The order of the low levels of LiH₂³⁺ (line, R = 2.5 bohr)

Two electrons move in the continuum around fixed nuclei: H(1), Li and H(2) lie on a line in that order, with spacing R, where R = 2.5. In atomic units Ĥ = h₁ + h₂ + 1/r₁₂, with h = −∇²/2 − 1/r_H(1) − 3/r_Li − 1/r_H(2). Energies omit the nuclear repulsion, 2·3/2.5 + 1/5 = 2.6. The point group is D∞h, of whose rotations about the z axis only multiples of 45° are used to sort the states. Levels are numbered 1¹Σg⁺, 2¹Σg⁺, … in each sector. How much of their order can be proved?

Bounds are rounded outwards (lower ones down, upper ones up). Gaps come from the printed numbers.

The states of h below −0.6 are counted by the eigenvalues above 1 of its Birman–Schwinger kernel. Expanding that in 1950 Sturmians, with a bound on the rest, shows that eigenvalue number 31 is at most 0.977, so there are only 30: 6×σg + 4×σu + 4×πu + 2×πg + 2×δg + δu + φu. Gaussian orbitals |i⟩ approximate those, and 3×σu + 4×σg + 2×πu + πg + δg more allow for correlation. Bounds on their residuals prove h ≥ Σ eᵢ|i⟩⟨i| − 0.6(1 − P), where P projects on all 45. These are the main ones used below, with their radius about the centre of charge, their mean inverse distance from each kind of centre (which shows where they sit) and their e:

orbital | √⟨r²⟩ | ⟨1/r_H(1)⟩ | ⟨1/r_Li⟩ | e
1σg | 0.577 | 0.40 | 3.00 | −5.302
1σu | 1.98 | 0.57 | 0.67 | −2.122
2σg | 2.21 | 0.56 | 0.68 | −2.019
1πu | 1.70 | 0.37 | 0.79 | −1.852
3σg | 2.5 | 0.53 | 0.57 | −1.468
2σu | 2.8 | 0.58 | 0.58 | −1.350
1πg | 2.9 | 0.38 | 0.42 | −1.186
1δg | 3.0 | 0.29 | 0.41 | −1.055
4σg | 3.8 | 0.30 | 0.41 | −1.033
2πu | 3.6 | 0.30 | 0.42 | −1.026
3σu | 3.9 | 0.36 | 0.30 | −0.909

Without repulsion a configuration has its bare energy, the sum of its e. A state with an electron outside P is only known to lie above −5.302 − 0.6 = −5.902, a ceiling on every bound from these orbitals. Bazley's projection restores part of the repulsion: by Cauchy–Schwarz, 1/r₁₂ is at least the operator that is (Q r₁₂ Q)⁻¹ on a set Q of configurations and 0 elsewhere, so that replacement lowers every level. Here Q holds all 2025 products, and the true Ĥ in the same space gives upper bounds (21 s). Each gap is relative to the level's distance below the one-electron ion at −5.300.

level | leading configuration (uncertified) | its bare energy | lower | upper | gap
1¹Σg⁺ | (1σg)² 96% | −5.302 − 5.302 = −10.604 | −8.995 | −8.872 | 3.4%
1³Σu⁺ | 1σg 1σu 93% | −5.302 − 2.122 = −7.424 | −6.871 | −6.864 | 0.45%
1¹Σu⁺ | 1σg 1σu 90% | −5.302 − 2.122 = −7.424 | −6.846 | −6.836 | 0.65%
1³Σg⁺ | 1σg 2σg 95% | −5.302 − 2.019 = −7.321 | −6.824 | −6.818 | 0.40%
2¹Σg⁺ | 1σg 2σg 88% | −5.302 − 2.019 = −7.321 | −6.776 | −6.761 | 1.0%
1³Πu | 1σg 1πu 92% | −5.302 − 1.852 = −7.154 | −6.516 | −6.507 | 0.75%
1¹Πu | 1σg 1πu 87% | −5.302 − 1.852 = −7.154 | −6.472 | −6.456 | 1.4%
2³Σg⁺ | 1σg 3σg 93% | −5.302 − 1.468 = −6.770 | −6.313 | −6.301 | 1.2%
3¹Σg⁺ | 1σg 3σg 82% | −5.302 − 1.468 = −6.770 | −6.274 | −6.253 | 2.2%
2³Σu⁺ | 1σg 2σu 84% | −5.302 − 1.350 = −6.652 | −6.155 | −6.140 | 1.8%
2¹Σu⁺ | 1σg 2σu 73% | −5.302 − 1.350 = −6.652 | −6.113 | −6.090 | 2.9%
1³Πg | 1σg 1πg 93% | −5.302 − 1.186 = −6.488 | −6.108 | −6.100 | 1.0%
1¹Πg | 1σg 1πg 93% | −5.302 − 1.186 = −6.488 | −6.108 | −6.099 | 1.1%
3³Σg⁺ | 1σg 4σg 88% | −5.302 − 1.033 = −6.335 | −6.021 | −6.013 | 1.1%
4¹Σg⁺ | 1σg 4σg 74% | −5.302 − 1.033 = −6.335 | −5.998 | −5.983 | 2.2%
1¹Δg | 1σg 1δg 89% | −5.302 − 1.055 = −6.357 | −5.993 | −5.984 | 1.3%
1³Δg | 1σg 1δg 90% | −5.302 − 1.055 = −6.357 | −5.993 | −5.984 | 1.3%
2³Πu | 1σg 2πu 79% | −5.302 − 1.026 = −6.328 | −5.971 | −5.961 | 1.5%
2¹Πu | 1σg 2πu 69% | −5.302 − 1.026 = −6.328 | −5.950 | −5.935 | 2.4%
3³Σu⁺ | 1σg 3σu 96% | −5.302 − 0.909 = −6.211 | −5.933 | −5.913 | 3.3%
3¹Σu⁺ | 1σg 3σu 96% | −5.302 − 0.909 = −6.211 | −5.932 | −5.912 | 3.3%

The same calculation puts every other level at −5.902 or above, so exactly 7·1 + 4·2 + 6·3 + 4·6 = 57 states lie lower, counting each level's spin and spatial degeneracy. The proved order is 1¹Σg⁺ < 1³Σu⁺ < 1¹Σu⁺ < 1³Σg⁺ < 2¹Σg⁺ < 1³Πu < 1¹Πu < 2³Σg⁺ < 3¹Σg⁺ < 2³Σu⁺ < {2¹Σu⁺, 1³Πg, 1¹Πg} < 3³Σg⁺ < {4¹Σg⁺, 1¹Δg, 1³Δg} < 2³Πu < 2¹Πu < {3³Σu⁺, 3¹Σu⁺}, with overlapping enclosures in braces. Repulsion puts 3³Σg⁺ below 1³Δg, although 1σg 4σg starts 0.022 above 1σg 1δg.

Separate Temple–Lehmann bounds with correlated Gaussians narrow 1¹Σg⁺ to [−8.88096657, −8.88096307], 1³Σu⁺ to [−6.8653087, −6.8652154] and 1¹Σu⁺ to [−6.8375159, −6.8374230].

Where one configuration makes up at least half of both a triplet and a singlet of the same symmetry, the best of these enclosures test Hund's rule. The means are those of the pure configuration in each spin:

configuration | levels | ⟨r₁₂⟩ | ⟨1/r₁₂⟩ | singlet − triplet | lower level
1σg 1σu | 1³Σu⁺, 1¹Σu⁺ | 1.95, 1.87 | 0.616, 0.692 | [0.0276995, 0.0278857] | triplet
1σg 2σg | 1³Σg⁺, 2¹Σg⁺ | 2.15, 2.13 | 0.536, 0.639 | [0.042, 0.063] | triplet
1σg 1πu | 1³Πu, 1¹Πu | 1.70, 1.60 | 0.708, 0.822 | [0.035, 0.060] | triplet
1σg 3σg | 2³Σg⁺, 3¹Σg⁺ | 2.44, 2.43 | 0.482, 0.542 | [0.027, 0.060] | triplet
1σg 2σu | 2³Σu⁺, 2¹Σu⁺ | 2.59, 2.54 | 0.524, 0.604 | [0.027, 0.065] | triplet
1σg 1πg | 1³Πg, 1¹Πg | 2.75, 2.75 | 0.416, 0.420 | [−0.008, 0.009] | undecided
1σg 4σg | 3³Σg⁺, 4¹Σg⁺ | 3.63, 3.62 | 0.346, 0.386 | [0.015, 0.038] | triplet
1σg 1δg | 1³Δg, 1¹Δg | 2.84, 2.84 | 0.407, 0.411 | [−0.009, 0.009] | undecided
1σg 2πu | 2³Πu, 2¹Πu | 3.36, 3.34 | 0.391, 0.433 | [0.011, 0.036] | triplet
1σg 3σu | 3³Σu⁺, 3¹Σu⁺ | 3.76, 3.76 | 0.299, 0.300 | [−0.019, 0.021] | undecided